A characteristic polynomial for hard-core bosons on a hexagon

The bonds ⟨ij⟩ are 1–2, 1–6, 2–3, 3–4, 4–5, 5–6. N bosons, at most one to a site, have H = Σ [V nᵢnⱼ − t(bᵢ†bⱼ + bⱼ†bᵢ)]. Enclose the lowest eigenvalue E₀ for
  (a) N = 2; t = 1; V = 4
  (b) N = 2; t = 2; V = −1
  (c) N = 2; t = 1; V = −1
  (d) N = 2; t = 1; V = 6

Bounds are rounded outwards (lower ones down, upper ones up). Percentages come from the rounded numbers as printed.

(a) No off-diagonal element is positive, so by Perron–Frobenius some ground state is nonnegative and has every symmetry. Up to the site permutations (1 2 3 4 5 6) and (1 3)(4 6), the amplitudes (with their weights) are ψ₁ on 110000 (6), ψ₂ on 101000 (6), ψ₃ on 100100 (3). The weight w counts the configurations that share an amplitude. H is symmetric for the squared norm Σ wψ², and ⟨H⟩ = Σ wψ(Hψ)/Σ wψ². On the amplitudes, H acts as
  (Hψ)₁ = 4ψ₁ − 2ψ₂
  (Hψ)₂ = −2ψ₁ − 2ψ₃
  (Hψ)₃ = −4ψ₂
The sums of the principal minors, size by size, are 4; −4 − 8 = −12; −32. So q(x) = det(x − H) = x³ − 4x² − 12x + 32 = (x − 2)(x² − 2x − 16). The lowest root is E₀ = 1 − √17 ≈ −3.1231.

(b) Now
  (Hψ)₁ = −ψ₁ − 4ψ₂
  (Hψ)₂ = −4ψ₁ − 4ψ₃
  (Hψ)₃ = −8ψ₂
The minors add to −1; −16 − 32 = −48; 32. So q(x) = x³ + x² − 48x − 32.

Expand about a whole number just below the spectrum: q(−8 + u) = u³ − 23u² + 128u − 96. The roots u are real because H is Hermitian, and positive because the signs alternate. With cₖ the coefficient of uᵏ, Σ 1/u = −c₁/c₀ and Σ 1/u² = (c₁² − 2c₀c₂)/c₀², and each sum exceeds the term of the lowest root. Σ 1/u = 4/3 gives E₀ ≥ −7.2500 (Newton's step), and Σ 1/u² = (128² − 2·96·23)/96² gives E₀ ≥ −8 + 96/√11968 ≥ −7.1225. The quotient of the sums is a weighted mean of the roots, so E₀ ≤ −8 + 128·96/11968 ≤ −6.9732. The trial state ψ = (4, 6, 7) has Hψ = (−28, −44, −48) and ⟨H⟩ = (−672 − 1584 − 1008)/(96 + 216 + 147) = −64/9 ≤ −7.1111.

Hence −7.1225 ≤ E₀ ≤ −7.1111, a gap of 0.19% of the trial energy's depth below the best unsymmetrized configuration (at −1). Numerically (uncertified) E₀ ≈ −7.1145, so the lower bound has 70% of the slack.

(c) Now
  (Hψ)₁ = −ψ₁ − 2ψ₂
  (Hψ)₂ = −2ψ₁ − 2ψ₃
  (Hψ)₃ = −4ψ₂
The minors add to −1; −4 − 8 = −12; 8. So q(x) = x³ + x² − 12x − 8.

Now q(−4 + u) = u³ − 11u² + 28u − 8. Σ 1/u = 7/2 gives E₀ ≥ −3.7143, and Σ 1/u² = (28² − 2·8·11)/8² gives E₀ ≥ −4 + 8/√608 ≥ −3.6756. Their quotient gives E₀ ≤ −4 + 28·8/608 ≤ −3.6315. The trial state ψ = (6, 8, 9) has Hψ = (−22, −30, −32) and ⟨H⟩ = (−792 − 1440 − 864)/(216 + 384 + 243) = −1032/281 ≤ −3.6725.

Hence −3.6756 ≤ E₀ ≤ −3.6725, a gap of 0.12% of the trial energy's depth below the best unsymmetrized configuration (at −1). Numerically E₀ ≈ −3.67370, so the lower bound has 61% of the slack.

(d) Now
  (Hψ)₁ = 6ψ₁ − 2ψ₂
  (Hψ)₂ = −2ψ₁ − 2ψ₃
  (Hψ)₃ = −4ψ₂
The minors add to 6; −4 − 8 = −12; −48. So q(x) = x³ − 6x² − 12x + 48.

Now q(−4 + u) = u³ − 18u² + 84u − 64. Σ 1/u = 21/16 gives E₀ ≥ −3.2381, and Σ 1/u² = (84² − 2·64·18)/64² gives E₀ ≥ −4 + 64/√4752 ≥ −3.0716. Their quotient gives E₀ ≤ −4 + 84·64/4752 ≤ −2.8686. The trial state ψ = (2, 9, 12) has Hψ = (−6, −28, −36) and ⟨H⟩ = (−72 − 1512 − 1296)/(24 + 486 + 432) = −480/157 ≤ −3.0573.

Hence −3.0716 ≤ E₀ ≤ −3.0573, a gap of 0.47% of the trial energy's depth below the best unsymmetrized configuration (at 0). Numerically E₀ ≈ −3.0578, so the lower bound has 97% of the slack.